Raising a lower bound with dressed operators: 9 electrons in 7 orbitals of the ketenyl radical with its C2–C1–H angle at 85°

The ketenyl radical (C₂HO, SMILES [CH]=C=O, with its heavy atoms numbered from the left), with its C2–C1–H angle set to 85°. Bond lengths in Å: C1–C2 1.25; C2–O 1.18. We keep 9 electrons in 7 atom-centred combinations of ROHF/cc-pVDZ orbitals of the doublet, and freeze the other 12. They are 1 = sp(C1→C2), 2 = sp(C2→C1), 3 = sp(O), 4 = p(C2), 5 = p(O), 6 = sp(C1), 7 = p(C1).

Let a_p and b_p remove an up and a down electron from orbital p, and E_pq = a_p†a_q + b_p†b_q. Then H = Σ h_pq E_pq + ½ Σ (pq|rs) (E_pq E_rs − δ_qr E_ps) is defined by these rounded integrals, with h_pq = h_qp and (pq|rs) = (qp|rs) = (rs|pq). Any others are set to zero. That can drop small repulsion integrals, apart from their mean field, which we add to h. With that and the rounding, this H is only a model of the active space. Energies are in millihartree.
h11 = −3527, h22 = −3776, h33 = −4105, h44 = −3559, h55 = −3842, h66 = −3172, h77 = −3195, h12 = −765, h13 = −4, h16 = −146, h23 = 20, h26 = 117, h36 = −4, h45 = −116, h47 = −122, h57 = −2
(11|11) = 846, (11|22) = 582, (11|33) = 219, (11|44) = 434, (11|55) = 246, (11|66) = 545, (11|77) = 630, (22|22) = 875, (22|33) = 294, (22|44) = 665, (22|55) = 336, (22|66) = 395, (22|77) = 439, (33|33) = 894, (33|44) = 331, (33|55) = 746, (33|66) = 183, (33|77) = 193, (44|44) = 661, (44|55) = 385, (44|66) = 322, (44|77) = 362, (55|55) = 812, (55|66) = 202, (55|77) = 216, (66|66) = 582, (66|77) = 527, (77|77) = 611
(12|12) = 16, (14|14) = 5, (16|16) = 37, (17|17) = 76, (23|23) = 2, (24|24) = 94, (25|25) = 2, (26|26) = 28, (27|27) = 5, (34|34) = 3, (35|35) = 109, (45|45) = 6, (46|46) = 7, (47|47) = 8, (57|57) = 2, (67|67) = 68
(11|12) = 20, (11|13) = −5, (11|16) = 31, (11|23) = 14, (11|26) = −16, (11|45) = −16, (11|47) = 5, (11|57) = 7, (22|12) = 27, (22|13) = −8, (22|16) = 20, (22|23) = 24, (22|26) = −78, (22|36) = −2, (22|45) = −20, (22|47) = 2, (22|57) = −4, (33|16) = 5, (33|26) = −19, (33|36) = −3, (33|45) = −14, (33|47) = −12, (33|57) = 13, (44|12) = 9, (44|13) = −9, (44|16) = 17, (44|23) = 12, (44|26) = −60, (44|45) = −4, (44|47) = −10, (44|57) = −5, (55|13) = −5, (55|16) = 6, (55|26) = −23, (55|45) = −2, (55|47) = −15, (55|57) = 11, (66|12) = −13, (66|13) = −5, (66|16) = −2, (66|23) = 7, (66|26) = 26, (66|45) = −9, (66|47) = −12, (66|57) = 9, (77|13) = −5, (77|16) = 18, (77|23) = 8, (77|26) = 3, (77|45) = −12, (77|47) = −2, (77|57) = 9
(12|16) = 7, (12|26) = −7, (12|45) = −2, (12|47) = 7, (12|57) = −2, (14|17) = 11, (14|24) = 9, (14|25) = −2, (14|27) = 4, (14|35) = 2, (14|46) = −2, (14|67) = 5, (15|35) = −2, (16|26) = −5, (16|47) = 2, (17|24) = 28, (17|25) = −5, (17|27) = 6, (17|35) = 2, (17|46) = −6, (17|56) = 2, (17|67) = 41, (23|26) = −3, (24|25) = −13, (24|27) = 11, (24|34) = −7, (24|35) = 6, (24|46) = −16, (24|56) = 2, (24|67) = 12, (25|27) = −2, (25|35) = −4, (25|46) = 2, (25|67) = −2, (26|45) = 2, (26|47) = −3, (26|57) = 2, (27|46) = −2, (27|67) = 5, (34|35) = −11, (34|46) = 2, (35|37) = 4, (35|67) = 2, (45|47) = −2, (46|67) = −9, (56|67) = 3

E₀ is the lowest energy of this finite-basis H for 9 electrons with total spin 1/2. ⟨H⟩ is linear in the moments γ_pq = ⟨E_pq⟩ and Γ(pq|rs) = ⟨E_pq E_rs⟩ − δ_qr γ_ps, the spin-free one- and two-electron reduced density matrices (RDMs). As H is real, we can take the state to be real, with γ_pq = γ_qp and Γ(pq|rs) = Γ(rs|pq) = Γ(qp|sr). Minimizing ⟨H⟩ over all values of the moments that meet a chosen set of necessary conditions is a semidefinite program, and gives a lower bound (the variational 2-RDM method, or bootstrap).

Our operators are the excitations E_pq, the triplet excitations M_pq = √6 b_p†a_q, the singlet pairs S_pq = b_q a_p + b_p a_q, the triplet pairs T_pq = √6 a_q a_p, the hole pairs S† and T†, and c_p = √2 a_p and c†. The square roots only clear fractions. Averaging a state over all directions of its spin leaves γ and Γ unchanged, so we always do so, for trial states too. Then γ and Γ determine the averages of our operators' products. Normal ordering gives
⟨E_pq†E_rs⟩ = δ_pr γ_qs + Γ(qp|rs)
⟨M_pq†M_rs⟩ = 3δ_pr γ_qs − Γ(qp|rs) − 2Γ(qs|rp)
⟨S_pq†S_rs⟩ = Γ(pr|qs) + Γ(ps|qr)
⟨c_p†c_q⟩ = γ_pq
For holes, replace γ_pq by 2δ_pq − γ_pq, and add 2δ_pq w_rs + 2δ_rs w_pq − δ_ps w_rq − δ_rq w_ps to each Γ(pq|rs), where w = δ − γ.

The N-representability conditions that we impose are:
- Sum rules, two for the number of electrons and one for the total spin: Σ γ_pp = 9, Σ_r Γ(pq|rr) = 8γ_pq and Σ Γ(pq|qp) = −24.
- Box bounds: 0 ≤ γ_pp ≤ 2, 0 ≤ Γ(pp|qq) ≤ 4, and any other γ is within ±1 and Γ within ±2.
- ⟨A†A⟩ ≥ 0 for each single operator A above.
- The square O†O has ⟨O†O⟩ ≥ 0 for every real combination O of the operators in a chosen basis, so that their moment matrix ⟨A†B⟩ is positive semidefinite. It has a block for each type of operator, and the constant 1 counts as type E. Complete blocks give the P (S, T), Q (S†, T†) and G (E, M) conditions.

This H is small enough to diagonalize, so we do that first. To make a trial state, we take the main kets of the exact lowest state, and optimize and round their amplitudes. This trial state, which we don't normalize, gives an upper bound. In its kets, pq creates the singlet pair a_p†b_q† + a_q†b_p†, pp creates a_p†b_p†, and a lone p creates a_p†.
ψ = 50|22 33 55 66 7⟩ + 45|12 33 55 66 7⟩ + 39|12 33 55 66 4⟩ + 36|22 33 55 66 4⟩ + 35|11 33 55 66 4⟩ − 35|12 33 44 66 5⟩ + 34|11 33 55 66 7⟩ − 33|11 33 44 66 5⟩ − 31|22 33 44 66 5⟩ + 30|22 33 45 66 7⟩ + 28|12 33 45 66 7⟩ + 22|11 33 45 66 7⟩ − 15|12 33 47 66 5⟩ − 15|22 33 47 66 5⟩ + 13|12 33 44 66 7⟩ + 13|22 33 44 66 7⟩ + 11|11 33 44 66 7⟩ − 11|11 33 47 66 5⟩ − 11|22 33 66 77 5⟩ − 9|12 33 66 77 5⟩ − 6|11 33 66 77 5⟩ − 4|11 33 55 77 4⟩ + 4|12 33 44 77 5⟩ − 4|12 33 55 77 4⟩ + 4|13 22 55 66 4⟩ + 4|13 22 55 66 7⟩ − 4|22 33 55 77 4⟩ − 3|11 23 55 66 4⟩ − 3|11 23 55 66 7⟩ + 3|11 33 44 77 5⟩ − 3|12 33 66 77 4⟩ − 3|13 22 44 66 5⟩ + 3|22 33 44 77 5⟩ − 3|22 33 66 77 4⟩ + 2|11 23 44 66 5⟩ − 2|11 23 45 66 7⟩ − 2|11 26 33 55 7⟩ − 2|11 33 66 77 4⟩ + 2|13 22 45 66 7⟩ − 2|17 24 33 66 5⟩ − 2|33 44 55 66 7⟩ + |11 33 45 67 2⟩ − |12 44 55 66 7⟩ − |13 22 47 66 5⟩ + |16 22 33 44 5⟩ − |22 33 55 67 1⟩ + |33 44 55 67 1⟩ − |33 46 55 77 1⟩ − |33 46 55 77 2⟩
Its energy is U ≈ −20618.183, and its correlation energy, counted from the determinant of its most occupied natural orbitals, is 36. The orbitals hold 0.90, 1.10, 1.99, 0.90, 1.44, 1.99 and 0.67 electrons, each rounded separately. By the gap we mean U minus the lower bound, and by a gain or loss a rise or fall of the lower bound. We also solve with complete blocks beforehand, and use that bound and E₀ to judge our progress and decide when to stop.

We start with these operators in the basis:
Complete blocks: S, T
The bound is then −22324.

The solver's cost grows with the size of the moment matrix, so here we add dressed operators: fixed combinations of up to 5 terms, each of which takes only one row. To find candidates, we take the matrix that each block would have if it were complete, as 1 − θ times its value at the minimizer plus θ times its value in ψ. We search it for small submatrices with a negative eigenvalue, and round the lowest eigenvectors of the most promising. There are three ways to use each: imposing only its own square, adding it to the basis as one operator, so that it can mix with the others in its block, and adding each of its terms separately. Each way includes the one before. At each step we try each candidate as one operator, and keep the one that gains most. Afterwards we compare the three ways for the winner and a random sample of the others. Choices are made before rounding, and ties or very near ties are broken arbitrarily. Gains, losses and computed bounds follow from the rounded gaps, so a very small gain or loss shows as zero. Moments, matrix entries, weights and other diagnostics are each rounded from unrounded values, so they can disagree in the last digits, or show as zero when small. Numbers are computed in floating point unless they are called proved. Proved bounds are rounded outwards, and the windows between them come from the printed numbers. By the minimizer we mean the optimal moments, taken near their analytic centre if they aren't unique.

The dual solution is a certificate: it writes ⟨H⟩ as the bound plus nonnegative terms, such as weighted squares. A term's slack is its value in ψ, so the slacks add up to the gap and show where the bound, or ψ, falls short. In a tight certificate, an operator's square can therefore have a large weight only if the operator nearly annihilates ψ. A certificate's split into squares isn't unique, so squares that we quote in different places can come from different splits. If a square averages to −v at the minimizer, forcing it up to zero should raise the bound by about kv²/2, where k is its stiffness. A new operator often gains more than that, since it allows other squares too. One extra solve gives the stiffness of every square: 1/k = gᵀ(∇²Φ)⁻¹g, where g is the gradient of that average with respect to the independent moments, and Φ = −μ Σ log det is the interior-point solver's barrier, summed over the blocks and scalar inequalities, at the central path's point with μ = gap/200.

Step 1. The gap is 1706. We try 18 candidates, and show 5.
Terms with most slack, taking at most one from each block: the square of S22 + 0.63 S12 + 0.45 S44 − 0.38 S26 + … with weight 37 has 173; the square of T24 + 0.58 T56 + 0.49 T25 + 0.46 T46 + … with weight 20 has 112.
The off-diagonal moments that lower the minimizer's energy most, relative to ψ, are γ16 = 0.75 (0.01 in ψ; coefficient −292 in ⟨H⟩, counting every term with this moment), Γ(26|44) = 1.50 (0.00 in ψ; coefficient −120 in ⟨H⟩), Γ(22|26) = 0.71 (0.00 in ψ; coefficient −156 in ⟨H⟩) and Γ(17|42) = −1.95 (−0.28 in ψ; coefficient 56 in ⟨H⟩).
The minimizer has Γ(16|44) = 2 (0.00 in ψ; coefficient 34 in ⟨H⟩) and Γ(24|67) = −1.63 (−0.01 in ψ; coefficient 24 in ⟨H⟩). For A = M64, B = M14, C = M24 and D = M72,
⟨A†A⟩ = 3γ44 − 2Γ(44|66) − Γ(46|64) = 0
⟨A†B⟩ = −Γ(14|46) − 2Γ(16|44) = −3.34, ⟨B†B⟩ = 3γ44 − 2Γ(11|44) − Γ(14|41) = 0.47
⟨A†C⟩ = −Γ(24|46) − 2Γ(26|44) = −2.43, ⟨B†C⟩ = −2Γ(12|44) − Γ(14|42) = −2.26, ⟨C†C⟩ = 3γ44 − 2Γ(22|44) − Γ(24|42) = 1.93
⟨A†D⟩ = −2Γ(24|67) − Γ(27|64) = 3.23, ⟨B†D⟩ = −Γ(14|27) − 2Γ(17|24) = 1.14, ⟨C†D⟩ = −3Γ(24|27) = 2.38, ⟨D†D⟩ = 3γ22 − 2Γ(22|77) − Γ(27|72) = 1.00
So O = A + 0.8B + 0.7C − 0.7D has ⟨O†O⟩ = −18, against 1.1 in ψ.
θ | O | ⟨O†O⟩ | in ψ | k | kv²/2 | gain from its square | as one operator | as separate terms
0 | M64 + 0.8 M14 + 0.7 M24 − 0.7 M72 | −18 | 1.1 | 2.7 | 437 | 162 | 162 | 214
0 | M62 − 0.8 M66 | −5.7 | 0.02 | 6.4 | 104 | 68 | 68 | 72
0 | S66† + 0.9 S26† | −4.6 | 0.02 | 17 | 180 | 89 | 89 | 98
0.7 | S66† + 0.7 S16† + 0.7 S26† + 0.2 S12† | −7.4 | 0.05 | 7.7 | 211 | 115 | 115 | 134
0.7 | T46† + 0.9 T25† − 0.9 T67† + 0.8 T15† | −13 | <0.1 | 0.55 | 46 | 36 | 36 | 51
We keep M64 + 0.8 M14 + 0.7 M24 − 0.7 M72. The operator M24 + 0.9 M14 puts an electron into the bonding combination of sp(C2→C1) and sp(C1→C2), φ2 + 0.9φ1 (where φ_p is orbital p), which already holds 1.99 electrons. So its square averages to only 0.023 in ψ, against 1.3 for M24 alone.

Step 2. The gap is 1544. We try 20 candidates, and show 6.
The minimizer has γ26 = 0.75 (−0.01 in ψ; coefficient 234 in ⟨H⟩), γ16 = 0.66 (0.01 in ψ; coefficient −292 in ⟨H⟩), γ11 = 1.07, γ12 = 1, γ22 = 1.33 and γ66 = 1.33. For O = c2† + 0.9 c1† + 0.9 c6†,
⟨O†O⟩ = [2 − γ22] + 0.81[2 − γ11] + 0.81[2 − γ66] − 1.8γ12 − 1.8γ26 − 1.62γ16 = 0.67 + 0.75 + 0.54 − 1.80 − 1.35 − 1.07 = −2.26, against 0.02 in ψ.
θ | O | ⟨O†O⟩ | in ψ | k | kv²/2 | gain from its square | as one operator | as separate terms
0 | E53 + 0.9 E17 + 0.9 E24 + 0.9 E67 + 0.8 E27 | −20 | 0.8 | 0.93 | 186 | 64 | 64 | 126
0.7 | E14 + E27 + E64 + 0.9 E53 | −12 | 0.7 | 1.5 | 108 | 50 | 50 | 79
0.7 | M23 − M33 + M63 + 0.9 M13 | −27 | 0.1 | 0.17 | 62 | 10 | 10 | 72
0 | S11† + S12† | −3.6 | 0.01 | 25 | 162 | 86 | 86 | 90
0 | S67† + 0.8 S17† + 0.8 S27† | −4.0 | <0.01 | 29 | 232 | 83 | 83 | 105
0 | c2† + 0.9 c1† + 0.9 c6† | −2.3 | 0.02 | 71 | 188 | 110 | 110 | 177
We keep c2† + 0.9 c1† + 0.9 c6†. The operator c1† + 1.1 c2† puts an electron into the bonding combination of sp(C1→C2) and sp(C2→C1), φ1 + 1.1φ2, which already holds 1.99 electrons. So its square averages to only 0.019 in ψ, against 1.1 for c1† alone.

Step 3. The gap is 1434. We try 19 candidates, and show 5.
The minimizer has γ11 = 1.13 (0.90 in ψ) and Γ(11|12) = 0.19 (0.44 in ψ; coefficient 40 in ⟨H⟩). For A = S11† and B = S12†,
⟨A†A⟩ = 4 − 4γ11 + 2Γ(11|11) = 0
⟨A†B⟩ = −2γ12 + 2Γ(11|12) = −1.62, ⟨B†B⟩ = 2 − γ11 − γ22 + Γ(11|22) + Γ(12|21) = 0
So O = A + B has ⟨O†O⟩ = −3.2, against 0.01 in ψ.
θ | O | ⟨O†O⟩ | in ψ | k | kv²/2 | gain from its square | as one operator | as separate terms
0.7 | E36 + 0.9 E21 + 0.8 E11 − 0.8 E45 − 0.8 E55 | −15 | 0.2 | 1.1 | 124 | 31 | 31 | 184
0.7 | M37 − M51 − 0.8 M41 − 0.7 M56 − 0.5 M46 | −23 | 0.4 | 0.32 | 85 | 15 | 17 | 113
0 | S33† + S55† | −3.8 | 0.08 | 34 | 245 | 73 | 73 | 73
0 | S11† + S12† | −3.2 | 0.01 | 26 | 133 | 71 | 71 | 73
0 | S55† + 0.9 S45† + 0.5 S33† + 0.5 S44† | −7.1 | 0.01 | 11 | 277 | 161 | 161 | 239
We keep S55† + 0.9 S45† + 0.5 S33† + 0.5 S44†. The operator S44† + 1.5 S45† puts an electron into the bonding combination of p(C2) and p(O), φ4 + 1.5φ5, which already holds 1.92 electrons. So its square averages to only 0.079 in ψ, against 1.1 for S44† alone.

Step 4. The gap is 1273. We try 19 candidates, and show 6.
Slack in each block or other part of the certificate, leaving out any that rounds to zero: box bounds 7, single operators 502, M 14, S 484, T 265, c† 1.
Off the diagonal, the energy is lowered most by Γ(17|42) = −1.97 (−0.28 in ψ; coefficient 56 in ⟨H⟩), Γ(22|26) = 0.48 (0.00 in ψ; coefficient −156 in ⟨H⟩) and γ47 = 0.84 (0.54 in ψ; coefficient −244 in ⟨H⟩).
The minimizer has γ11 = 1.13 (0.90 in ψ), Γ(11|12) = 0.20 (0.44 in ψ; coefficient 40 in ⟨H⟩), Γ(12|21) = −0.40 (0.52 in ψ; coefficient 16 in ⟨H⟩), γ12 = 1, γ22 = 1.27, Γ(11|11) = 0.27 and Γ(11|22) = 0.81. For O = S11† + S12†,
⟨O†O⟩ = [4 − 4γ11 + 2Γ(11|11)] + [2 − γ11 − γ22 + Γ(11|22) + Γ(12|21)] + 2[2Γ(11|12) − 2γ12] = 0.02 + 0.01 − 3.20 = −3.17, against 0.01 in ψ.
θ | O | ⟨O†O⟩ | in ψ | k | kv²/2 | gain from its square | as one operator | as separate terms
0.7 | E55 − 0.9 E13 − 0.9 E23 − 0.9 E31 − 0.7 E66 | −15 | 0.3 | 0.47 | 53 | 2 | 2 | 12
0 | M26 − 0.9 M23 − 0.9 M36 − 0.7 M13 + 0.7 M16 | −29 | 0.2 | 0.23 | 97 | 34 | 34 | 95
0 | S11† + S12† | −3.2 | 0.01 | 26 | 133 | 65 | 82 | 86
0 | S33† − 0.7 S44† − 0.5 S45† − 0.5 S47† | −5.2 | 0.09 | 2.8 | 38 | 14 | 20 | 87
0 | S12† + S22† | −3.1 | 0.04 | 18 | 86 | 62 | 65 | 72
0.7 | T35† − 0.8 T25† | −5.6 | 0.41 | 3.6 | 56 | 2 | 2 | 2
We keep S11† + S12†. The operator S12† + 0.9 S11† puts an electron into the bonding combination of sp(C2→C1) and sp(C1→C2), φ2 + 0.9φ1, which already holds 1.99 electrons. So its square averages to only 0.015 in ψ, against 1.1 for S12† alone.

Step 5. The gap is 1191. We try 21 candidates, and show 5.
Terms with most slack: the square of S66 + 0.75 S26 + 0.72 S77 + 0.44 S11 + … with weight 26 has 129; the square of S24† with weight 167 has 77.
The minimizer has Γ(13|23) = 0.92 (0.00 in ψ; coefficient 0 in ⟨H⟩) and Γ(23|23) = 0.79 (0.00 in ψ; coefficient 2 in ⟨H⟩). For A = S33†, B = S12†, C = S22† and D = S11†,
⟨A†A⟩ = 4 − 4γ33 + 2Γ(33|33) = 0
⟨A†B⟩ = 2Γ(13|23) = 1.83, ⟨B†B⟩ = 2 − γ11 − γ22 + Γ(11|22) + Γ(12|21) = 1.10
⟨A†C⟩ = 2Γ(23|23) = 1.59, ⟨B†C⟩ = −2γ12 + 2Γ(12|22) = −1.07, ⟨C†C⟩ = 4 − 4γ22 + 2Γ(22|22) = 0
⟨A†D⟩ = 2Γ(13|13) = 1.46, ⟨B†D⟩ = −2γ12 + 2Γ(11|12) = −0.73, ⟨C†D⟩ = 2Γ(12|12) = 0.75, ⟨D†D⟩ = 4 − 4γ11 + 2Γ(11|11) = 0.36
So O = A − 0.7B − 0.7C − 0.4D has ⟨O†O⟩ = −6.4, against 0.09 in ψ.
θ | O | ⟨O†O⟩ | in ψ | k | kv²/2 | gain from its square | as one operator | as separate terms
0.7 | E27 − 0.9 E56 − 0.8 E37 − 0.8 E46 + 0.6 E17 | −14 | 0.2 | 0.66 | 65 | 17 | 17 | 25
0 | E22 − E66 | −1.6 | 1.3 | 61 | 78 | 50 | 50 | 51
0 | S33† − 0.7 S12† − 0.7 S22† − 0.4 S11† | −6.4 | 0.09 | 1.0 | 20 | 5 | 10 | 63
0 | S14† + S17† | −2.2 | 0.73 | 29 | 70 | 29 | 29 | 40
0 | T35† + 0.8 T34† − 0.7 T25† − 0.6 T24† | −15 | 0.1 | 0.91 | 102 | 13 | 13 | 84
We keep E22 − E66.

Step 6. The gap is 1141. We try 17 candidates, and show 6.
The minimizer has Γ(23|23) = 0.84 (0.00 in ψ; coefficient 2 in ⟨H⟩), γ22 = 1.22, γ33 = 1.82, Γ(22|22) = 0.44 and Γ(33|33) = 1.65. For O = S22† − S33†,
⟨O†O⟩ = [4 − 4γ22 + 2Γ(22|22)] + [4 − 4γ33 + 2Γ(33|33)] − 4Γ(23|23) = 0.00 + 0.02 − 3.36 = −3.34, against 0.73 in ψ.
θ | O | ⟨O†O⟩ | in ψ | k | kv²/2 | gain from its square | as one operator | as separate terms
0 | E46 − 0.9 E27 + 0.8 E56 + 0.7 E37 − 0.5 E17 | −12 | 0.4 | 0.78 | 56 | 20 | 20 | 33
0.7 | M33 − 0.9 M23 − 0.8 M13 | −8.6 | 0.04 | 0.36 | 13 | 7 | 7 | 26
0.7 | M23 + 0.9 M13 − 0.9 M33 + 0.8 M31 + 0.7 M32 | −25 | 0.1 | 0.047 | 15 | 6 | 6 | 33
0 | S14† + 0.9 S17† + 0.7 S24† | −3.2 | 0.43 | 18 | 92 | 42 | 42 | 67
0 | S22† − S33† | −3.3 | 0.73 | 2.2 | 12 | 6 | 9 | 24
0 | c2† − c3† + 0.8 c1† | −1.5 | 0.01 | 25 | 28 | 13 | 14 | 49
We keep S14† + 0.9 S17† + 0.7 S24†. The operator S24† + 0.9 S14† puts an electron into the bonding combination of sp(C2→C1) and sp(C1→C2), φ2 + 0.9φ1, which already holds 1.99 electrons. So its square averages to only 0.0084 in ψ, against 0.46 for S24† alone.

Step 7. The gap is 1099. We try 19 candidates, and show 6.
The minimizer has Γ(23|23) = 0.80 (0.00 in ψ; coefficient 2 in ⟨H⟩). For A = S22† and B = S33†,
⟨A†A⟩ = 4 − 4γ22 + 2Γ(22|22) = 0
⟨A†B⟩ = 2Γ(23|23) = 1.60, ⟨B†B⟩ = 4 − 4γ33 + 2Γ(33|33) = 0
So O = A − B has ⟨O†O⟩ = −3.2, against 0.73 in ψ.
θ | O | ⟨O†O⟩ | in ψ | k | kv²/2 | gain from its square | as one operator | as separate terms
0 | M51 + 0.9 M41 | −4.7 | 0.23 | 7.1 | 78 | 38 | 38 | 55
0 | M37 − 0.9 M27 − 0.7 M51 | −9.2 | 1.0 | 1.0 | 42 | 20 | 20 | 23
0.7 | M23 + 0.9 M13 + 0.9 M31 − 0.9 M33 + 0.7 M32 | −27 | 0.1 | 0.043 | 16 | 5 | 5 | 28
0.7 | M32 + 0.8 M13 + 0.8 M23 | −8.1 | 0.06 | 0.50 | 16 | 5 | 5 | 22
0 | S22† − S33† | −3.2 | 0.73 | 2.2 | 11 | 3 | 8 | 18
0 | T35† + 0.8 T34† − 0.6 T24† − 0.6 T25† | −14 | 0.1 | 0.94 | 92 | 10 | 10 | 65
We keep M51 + 0.9 M41. To see why M51 and M41 go together, note that M51|12 33 45 66 7⟩ = −M41|12 33 55 66 7⟩. These kets have amplitudes 28 and 45 in ψ, so they cancel in M51 + 0.62 M41. Its square averages to 0.15 in ψ, against 0.78 for M51 alone.

Step 8. The gap is 1061. We try 19 candidates, and show 5.
The minimizer has Γ(13|23) = 0.96 (0.00 in ψ; coefficient 0 in ⟨H⟩) and Γ(23|23) = 0.86 (0.00 in ψ; coefficient 2 in ⟨H⟩). For A = S33†, B = S12†, C = S22† and D = S11†,
⟨A†A⟩ = 4 − 4γ33 + 2Γ(33|33) = 0
⟨A†B⟩ = 2Γ(13|23) = 1.92, ⟨B†B⟩ = 2 − γ11 − γ22 + Γ(11|22) + Γ(12|21) = 1.15
⟨A†C⟩ = 2Γ(23|23) = 1.72, ⟨B†C⟩ = −2γ12 + 2Γ(12|22) = −0.94, ⟨C†C⟩ = 4 − 4γ22 + 2Γ(22|22) = 0
⟨A†D⟩ = 2Γ(13|13) = 1.49, ⟨B†D⟩ = −2γ12 + 2Γ(11|12) = −0.77, ⟨C†D⟩ = 2Γ(12|12) = 0.83, ⟨D†D⟩ = 4 − 4γ11 + 2Γ(11|11) = 0.39
So O = A − 0.7B − 0.7C − 0.4D has ⟨O†O⟩ = −6.5, against 0.09 in ψ.
θ | O | ⟨O†O⟩ | in ψ | k | kv²/2 | gain from its square | as one operator | as separate terms
0 | E34 − E35 − 0.9 E17 − 0.9 E27 − 0.8 E53 | −15 | 0.4 | 1.0 | 113 | 44 | 44 | 65
0 | E34 − E35 − 0.7 E17 | −5.9 | 0.22 | 3.8 | 66 | 15 | 15 | 23
0.7 | E34 − E35 − 0.6 E17 | −5.6 | 0.17 | 4.2 | 66 | 14 | 14 | 23
0.7 | M32 + 0.8 M13 + 0.8 M23 | −9.2 | 0.06 | 0.46 | 19 | 6 | 6 | 17
0 | S33† − 0.7 S12† − 0.7 S22† − 0.4 S11† | −6.5 | 0.09 | 0.84 | 18 | 5 | 7 | 34
We keep E34 − E35 − 0.9 E17 − 0.9 E27 − 0.8 E53. Note that E27|12 33 55 66 7⟩ = −E17|22 33 55 66 7⟩. These kets have amplitudes 45 and 50 in ψ, so they cancel in E27 + 0.9 E17. Its square averages to 0.0048 in ψ, against 0.29 for E27 alone.

Step 9. The gap is 1017. We try 17 candidates, and show 6.
The minimizer has γ11 = 1.14 (0.90 in ψ), γ22 = 1.25 (1.10 in ψ) and γ12 = 1. For O = c2† + 0.9 c1†,
⟨O†O⟩ = [2 − γ22] + 0.81[2 − γ11] − 1.8γ12 = 0.75 + 0.70 − 1.80 = −0.35, against 0.015 in ψ.
θ | O | ⟨O†O⟩ | in ψ | k | kv²/2 | gain from its square | as one operator | as separate terms
0.7 | E37 + E56 − 0.9 E27 + 0.9 E46 − 0.6 E17 | −14 | 0.2 | 0.44 | 43 | 6 | 6 | 22
0 | M31 − 0.6 M12 + 0.6 M13 − 0.6 M21 − 0.6 M22 | −13 | 1.6 | 0.24 | 20 | 12 | 12 | 40
0.7 | M37 − 0.9 M27 − 0.5 M17 | −6.9 | 0.05 | 1.2 | 29 | 15 | 17 | 21
0 | S33† − S45† − 0.6 S44† − 0.6 S55† | −6.4 | 0.01 | 1.7 | 35 | 24 | 41 | 87
0.7 | c3† − 0.9 c2† − 0.8 c1† | −2.2 | 0.01 | 25 | 61 | 18 | 18 | 46
0 | c2† + 0.9 c1† | −0.35 | 0.015 | 720 | 44 | 15 | 32 | 33
We keep S33† − S45† − 0.6 S44† − 0.6 S55†. Note that S45†|12 33 45 66 7⟩ = −S44†|12 33 55 66 7⟩ and S45†|12 33 47 66 5⟩ = 0.5 S44†|12 33 55 66 7⟩. In ψ, |12 33 45 66 7⟩, |12 33 47 66 5⟩ and |12 33 55 66 7⟩ have amplitudes 28, −15 and 45, so they cancel in S45† + 0.79 S44†. Its square averages to 0.030 in ψ, against 0.64 for S45† alone.

Step 10. The gap is 976. We try 19 candidates, and show 5.
The minimizer has Γ(66|66) = 0.57 (1.99 in ψ), Γ(36|36) = 0.71 (0.00 in ψ; coefficient 0 in ⟨H⟩), Γ(33|33) = 1.47 (1.99 in ψ), γ33 = 1.73 and γ66 = 1.28. For O = S33† − S66†,
⟨O†O⟩ = [4 − 4γ33 + 2Γ(33|33)] + [4 − 4γ66 + 2Γ(66|66)] − 4Γ(36|36) = 0.02 + 0.02 − 2.84 = −2.80, against 0.02 in ψ.
θ | O | ⟨O†O⟩ | in ψ | k | kv²/2 | gain from its square | as one operator | as separate terms
0.7 | M27 − M37 + 0.6 M17 − 0.6 M41 − 0.4 M71 | −16 | 0.5 | 0.61 | 78 | 33 | 34 | 64
0.7 | M27 − M37 + 0.5 M17 | −8.1 | 0.10 | 1.0 | 33 | 17 | 20 | 27
0 | S33† − S66† | −2.8 | 0.02 | 1.1 | 4 | 1 | 3 | 25
0.7 | S23† − 0.8 S33† − 0.6 S47† − 0.5 S22† − 0.5 S77† | −6.5 | 0.23 | 0.94 | 20 | 5 | 20 | 104
0 | c2† − 0.9 c3† + 0.8 c1† | −1.4 | 0.01 | 28 | 27 | 13 | 13 | 51
We keep M27 − M37 + 0.6 M17 − 0.6 M41 − 0.4 M71. Note that M27|12 33 55 66 7⟩ = −M17|22 33 55 66 7⟩. These kets have amplitudes 45 and 50 in ψ, so they cancel in M27 + 0.9 M17. Its square averages to 0.014 in ψ, against 0.84 for M27 alone.

Step 11. The gap is 942. We try 19 candidates, and show 5.
Slack by part: box bounds 5, single operators 241, E 78, M 17, S 402, S† 13, T 184, c† 2.
Off the diagonal, the energy is lowered most by Γ(22|26) = 0.45 (0.00 in ψ; coefficient −156 in ⟨H⟩), Γ(26|44) = 0.52 (0.00 in ψ; coefficient −120 in ⟨H⟩) and Γ(17|42) = −1.32 (−0.28 in ψ; coefficient 56 in ⟨H⟩).
The minimizer has γ11 = 1.15 (0.90 in ψ), γ22 = 1.24 (1.10 in ψ) and γ12 = 1. For O = c1† + c2†,
⟨O†O⟩ = [2 − γ11] + [2 − γ22] − 2γ12 = 0.85 + 0.76 − 2.00 = −0.39, against 0.027 in ψ.
θ | O | ⟨O†O⟩ | in ψ | k | kv²/2 | gain from its square | as one operator | as separate terms
0 | M31 − 0.8 M21 − 0.6 M11 + 0.5 M54 − 0.4 M22 | −11 | 0.4 | 0.56 | 34 | 13 | 13 | 51
0.7 | T34† + T35† + 0.9 T27† + 0.8 T17† + 0.6 T56† | −15 | <0.1 | 0.21 | 24 | 8 | 8 | 21
0.7 | T34† + T35† + 0.4 T27† | −5.7 | 0.27 | 1.5 | 24 | 5 | 5 | 7
0 | c2† + 0.8 c1† − 0.7 c3† | −0.81 | 0.016 | 44 | 14 | 3 | 8 | 44
0 | c1† + c2† | −0.39 | 0.027 | 560 | 43 | 22 | 43 | 43
We keep c1† + c2†. Note that c2†|12 33 55 66 7⟩ = −c1†|22 33 55 66 7⟩. These kets have amplitudes 45 and 50 in ψ, so they cancel in c2† + 0.9 c1†. Its square averages to 0.015 in ψ, against 0.90 for c2† alone.

Step 12. The gap is 899. We try 20 candidates, and show 6.
The minimizer has Γ(22|77) = 2.28 (0.78 in ψ), γ22 = 1.14, γ77 = 1.14, Γ(22|22) = 0.28 and Γ(77|77) = 0.28. For O = E22 − E77,
⟨O†O⟩ = [γ22 + Γ(22|22)] + [γ77 + Γ(77|77)] − 2Γ(22|77) = 1.42 + 1.42 − 4.56 = −1.72, against 0.82 in ψ.
θ | O | ⟨O†O⟩ | in ψ | k | kv²/2 | gain from its square | as one operator | as separate terms
0.7 | E27 − 0.9 E37 − 0.8 E46 + 0.6 E17 − 0.6 E56 | −9.2 | 0.25 | 0.79 | 33 | 7 | 7 | 25
0 | E22 − E77 | −1.7 | 0.82 | 33 | 48 | 23 | 43 | 43
0 | M26 − M36 − 0.7 M66 + 0.6 M16 − 0.4 M47 | −19 | 0.4 | 0.30 | 54 | 13 | 13 | 30
0.7 | M63 + M66 + 0.8 M36 − 0.7 M62 − 0.1 M31 | −17 | <0.1 | 0.12 | 17 | 3 | 3 | 24
0 | S33† − S36† | −5.0 | <0.01 | 1.8 | 23 | 4 | 9 | 23
0 | T34† + T56† + 0.9 T17† + 0.9 T27† + 0.9 T35† | −16 | <0.1 | 0.15 | 19 | 7 | 7 | 12
We keep E22 − E77.

Step 13. The gap is 856. We try 18 candidates, and show 4.
The minimizer has Γ(36|54) = −1.94 (0.00 in ψ; coefficient 0 in ⟨H⟩), Γ(36|36) = 1.15 (0.00 in ψ; coefficient 0 in ⟨H⟩), γ33 = 1.92, γ55 = 1.12, γ66 = 1.49, Γ(36|45) = 0.76, Γ(36|63) = −1.41 and Γ(45|54) = −0.13. For O = E36 + 0.8 E45 − 0.7 E63,
⟨O†O⟩ = [γ66 + Γ(36|63)] + 0.64[γ55 + Γ(45|54)] + 0.49[γ33 + Γ(36|63)] + 1.6Γ(36|54) − 1.4Γ(36|36) − 1.12Γ(36|45) = 0.08 + 0.63 + 0.25 − 3.10 − 1.61 − 0.85 = −4.60, against 0.88 in ψ.
θ | O | ⟨O†O⟩ | in ψ | k | kv²/2 | gain from its square | as one operator | as separate terms
0 | E36 + 0.8 E45 − 0.7 E63 | −4.6 | 0.88 | 2.1 | 22 | 1 | 6 | 9
0 | S66† + 0.8 S26† | −2.1 | 0.02 | 24 | 53 | 28 | 33 | 44
0.7 | S33† − 0.6 S66† − 0.5 S36† | −4.1 | 0.01 | 1.6 | 13 | 1 | 4 | 22
0 | T35† − 0.8 T46† | −4.2 | 0.01 | 1.2 | 11 | 1 | 1 | 1
We keep S66† + 0.8 S26†. Since S26† puts an electron into the nearly full sp(C1), it nearly annihilates ψ, and its square averages to only 0.0047 there.

Step 14. The gap is 823. We try 14 candidates, and show 5.
Terms with most slack: the square of S44 + S22 − 0.66 S55 + 0.49 S11 + … with weight 26 has 100; the square of E22 − 0.72 E66 − 0.28 E77 with weight 80 has 59; the square of S24† with weight 115 has 53.
The minimizer has Γ(36|54) = −1.90 (0.00 in ψ; coefficient 0 in ⟨H⟩), Γ(36|57) = −1.39 (0.00 in ψ; coefficient 0 in ⟨H⟩), γ55 = 1.10, γ66 = 1.46, Γ(36|63) = −1.41, Γ(45|54) = −0.09, Γ(45|57) = −0.19 and Γ(57|75) = −0.35. For O = E36 + 0.7 E45 + 0.6 E75,
⟨O†O⟩ = [γ66 + Γ(36|63)] + 0.49[γ55 + Γ(45|54)] + 0.36[γ55 + Γ(57|75)] + 1.4Γ(36|54) + 1.2Γ(36|57) + 0.84Γ(45|57) = 0.05 + 0.49 + 0.27 − 2.66 − 1.67 − 0.16 = −3.68, against 0.54 in ψ.
θ | O | ⟨O†O⟩ | in ψ | k | kv²/2 | gain from its square | as one operator | as separate terms
0 | E36 + 0.7 E45 + 0.6 E75 | −3.7 | 0.54 | 2.0 | 14 | 2 | 4 | 13
0 | M22 + 0.9 M12 + 0.9 M62 − 0.8 M31 − 0.8 M32 | −20 | <0.1 | 0.21 | 42 | 24 | 24 | 30
0 | S33† − S36† | −3.2 | <0.01 | 1.8 | 9 | 4 | 11 | 19
0 | S77† + 0.7 S47† + 0.6 S66† + 0.5 S12† + 0.5 S22† | −4.8 | 0.42 | 14 | 161 | 50 | 55 | 110
0 | T24† + 0.8 T14† | −2.4 | 0.03 | 16 | 46 | 31 | 31 | 34
We keep S77† + 0.7 S47† + 0.6 S66† + 0.5 S12† + 0.5 S22†. Since S66† puts an electron into the nearly full sp(C1), it nearly annihilates ψ, and its square averages to only 0.016 there.

Step 15. The gap is 768. We try 17 candidates, and show 6.
The minimizer has Γ(11|55) = 2.05 (1.29 in ψ), Γ(55|55) = 0.23 (0.92 in ψ), γ11 = 1.03, γ55 = 1.11 and Γ(11|11) = 0.24. For O = E11 − E55,
⟨O†O⟩ = [γ11 + Γ(11|11)] + [γ55 + Γ(55|55)] − 2Γ(11|55) = 1.27 + 1.34 − 4.10 = −1.49, against 1.0 in ψ.
θ | O | ⟨O†O⟩ | in ψ | k | kv²/2 | gain from its square | as one operator | as separate terms
0 | E11 − E55 | −1.5 | 1.0 | 38 | 43 | 29 | 45 | 45
0 | E36 − 0.9 E26 − 0.6 E16 − 0.6 E33 + 0.6 E44 | −9.1 | 0.62 | 0.93 | 39 | 14 | 21 | 135
0 | M31 − 0.9 M12 − 0.9 M22 − 0.8 M21 + 0.8 M32 | −19 | 0.5 | 0.18 | 32 | 23 | 23 | 43
0 | M33 + M36 | −6.6 | 0.04 | 0.74 | 16 | 7 | 7 | 7
0 | c3† − 0.5 c2† | −0.24 | 0.16 | 220 | 6 | 3 | 3 | 5
0.7 | c3† − 0.7 c2† − 0.6 c1† | −0.63 | 0.008 | 42 | 8 | 4 | 4 | 5
We keep E11 − E55.

Step 16. The gap is 723. We try 14 candidates, and show 5.
θ | O | ⟨O†O⟩ | in ψ | k | kv²/2 | gain from its square | as one operator | as separate terms
0.7 | E15 + E25 − 0.9 E37 − 0.7 E34 + 0.7 E64 | −14 | <0.1 | 0.46 | 45 | 7 | 8 | 16
0 | M33 + M36 + 0.7 M63 − 0.6 M57 − 0.5 M23 | −18 | 0.8 | 0.13 | 21 | 8 | 8 | 10
0 | S67† + 0.7 S27† | −0.81 | 0.32 | 130 | 43 | 18 | 38 | 48
0 | T24† + 0.7 T14† | −1.8 | 0.07 | 24 | 39 | 27 | 27 | 31
0 | c3† − 0.8 c2† − 0.6 c1† | −0.91 | 0.010 | 34 | 14 | 3 | 3 | 3
We keep S67† + 0.7 S27†.

With 16 dressed operators, the bound is −21303 and the gap is 685. We stop here to keep the program small. The operators' squares alone would leave a gap of 835, and their separate terms (39 operators) would leave 457.
For comparison, a greedy search with up to 16 plain operators, which also adds many operators at once and prunes them, picks these, with the gap after each: c1†, c2† and c6† → 1447; the constant, E11, E22, E66 and E77 → 1099; E14, E21, E27, E35, E42, E44, E53 and E71 → 764.

Completing every block, which gives all of P, Q and G, would leave a gap of 16.60. Adding the T1 and T2 conditions as well, ⟨O†O + OO†⟩ ≥ 0 for every cubic O, would leave 5.93.

The sum-of-squares certificate for the conditions that we chose, rounded to rational numbers and verified in exact arithmetic, proves E₀ ≥ −21303. These are some of its main squares:
weight | operator | slack
73 | S16 − 0.57 S26 + 0.28 S77 + 0.13 S11 + … | 16
69 | S45 − 0.66 S55 − 0.18 S57 − 0.09 S47 + … | 11
67 | T24 − 0.44 T14 + 0.16 T34 − 0.14 T27 + … | 26
49 | T16 − 0.73 T26 + 0.12 T47 − 0.06 T36 + … | 7
35 | T25 − 0.93 T15 + 0.09 T35 + 0.08 T37 + … | 3
27 | T23 − 0.91 T13 − 0.15 T36 + 0.11 T45 + … | 7

With the trial state, we have proved −21303 ≤ E₀ ≤ −20618, a window of 685, or 19 times ψ's correlation energy. Our earlier diagonalization gave E₀ ≈ −20622, so the lower bound is off by 681 and the upper by 4.